An electron and a repulsive charge in a disc with a magnetic field and a Robin wall: Temple and Lehmann bounds

In effective atomic units, H = ½(−i∇ + A)² + 1/r acts in the 2D continuum region r < 6, with ∂ψ/∂r = −0.25ψ at r = 6. The vector potential A_φ = 0.125r describes a uniform field B = 0.25. States go as e^(imφ). Enclose E, the lowest level with m = −1. Levels are counted within that sector.

Bounds, including intermediate ones, are rounded outwards (lower ones down, upper ones up). Gaps and percentages come from the printed numbers.

If E < ρ ≤ E₂, the second level, then (H − E)(H − ρ) ≥ 0. That gives Temple's E ≥ ⟨H⟩ − variance/(ρ − ⟨H⟩) whenever ⟨H⟩ < ρ. Here ½(m/r + A_φ)² = 0.5/r² − 0.125 + 0.0078125r². Since 1/r − 0.125 + 0.0078125r² ≥ 0.25, and the second level without it is at least 0.4368, E₂ ≥ 0.6868. Rounding down, take ρ = 0.68.

Put r = 6x and write the radial function as r f(x). On 0 < x < 1,
  Hf = [−4x f″ − 12f′ + (48 − 36x + 81x³)f]/(288x).
The measure is x³ dx, and f needs f′(1) = −(5/2)f(1). The first three basis functions are
  f₁ = 7 − 5x,  Hf₁ = (11/8)/x − 41/24 + (5/8)x + (63/32)x² − (45/32)x³
  f₂ = 9x − 7x²,  Hf₂ = −(3/8)/x + 41/18 − (55/24)x + (7/8)x² + (81/32)x³ − (63/32)x⁴
  f₃ = 11x² − 9x³,  Hf₃ = −11/9 + (89/24)x − (23/8)x² + (9/8)x³ + (99/32)x⁴ − (81/32)x⁵
i, j | ⟨fᵢ, fⱼ⟩ | ⟨fᵢ, Hfⱼ⟩ | ⟨Hfᵢ, Hfⱼ⟩
1, 1 | 29/12 | 237/256 | 978191/2580480
1, 2 | 29/15 | 829/1152 | 104483/394240
2, 2 | 13/8 | 21623/34560 | 31845361/127733760
1, 3 | 269/168 | 47671/80640 | 1026203/4730880
2, 3 | 39/28 | 45797/83160 | ≈0.231786723
3, 3 | 49/40 | 12329/24192 | ≈0.236004440

Alone, f₁ has ⟨H⟩ = 711/1856 ≈ 0.3831 and variance 0.01011. Subtracting 0.01011/0.2969 ≈ 0.0341 gives E ≥ 0.3490.
The 2×2 secular equation ε² − 1.23555ε + 0.324234 ≈ 0 has roots 0.37817 and 0.85739 (rounded up), so E ≤ 0.37817. Lehmann's vector, which maximizes the Temple bound, is near
  f = f₁ + 2f₂ = 7 + 13x − 14x²,
  Hf = (5/8)/x + 205/72 − (95/24)x + (119/32)x² + (117/32)x³ − (63/16)x⁴,
with ⟨H⟩ = 5891/15552 ≈ 0.37879 and variance 0.002846. Subtracting 0.002846/0.3012 ≈ 0.00945 gives E ≥ 0.36934.
The 3×3 secular equation ε³ − 2.87266ε² + 2.30007ε − 0.511574 ≈ 0 has roots 0.37550, 0.80523 and 1.6920 (rounded up), so E ≤ 0.37550. Lehmann's vector is near
  f = f₁ + 7f₂ − 4f₃ = 7 + 58x − 93x² + 36x³,
  Hf = −(5/4)/x + 153/8 − (121/4)x + (627/32)x² + (189/16)x³ − (837/32)x⁴ + (81/8)x⁵,
with ⟨H⟩ ≈ 0.37582 and variance 3.546e-4. Subtracting 3.546e-4/0.3042 ≈ 0.00117 gives E ≥ 0.37465.

More polynomials close the gap, which is given relative to Δ = E₂ − E ≈ 0.415:
functions | Ritz upper | Temple with Ritz's vector | Lehmann lower | gap/Δ | seconds
1 | 0.384 | 0.349 | 0.349 | 0.084 | 0.001
2 | 0.3782 | 0.3668 | 0.3699 | 0.020 | 0.002
3 | 0.37550 | 0.37415 | 0.37470 | 0.0019 | 0.003
4 | 0.37544 | 0.37506 | 0.37518 | 6.3e-4 | 0.004
6 | 0.3754073 | 0.3754034 | 0.3754046 | 6.5e-6 | 0.008
8 | 0.3754071074 | 0.3754070920 | 0.3754070980 | 2.3e-8 | 0.01

The lower bound that each floor gives, with three functions (the last is min Hψ/ψ for a polynomial with one node):
floor | ρ | Lehmann
potential's minimum | 0.6868 | 0.374731
local energy | 0.79 | 0.375008
At ρ = 0.68, raising the lower bound from 0.37470 to 0.3754070980 closes 88% of the 3-function gap.

Local-energy bounds on the lowest level at five values of m:
m | lower | upper
1 | 0.62540 | 0.62541
0 | 0.46366 | 0.46367
−1 | 0.37540 | 0.37541
−2 | 0.34056 | 0.34057
−3 | 0.34331 | 0.34332
So E lies above the lowest levels of m = −2 and −3, and below every level of m = 1 and 0.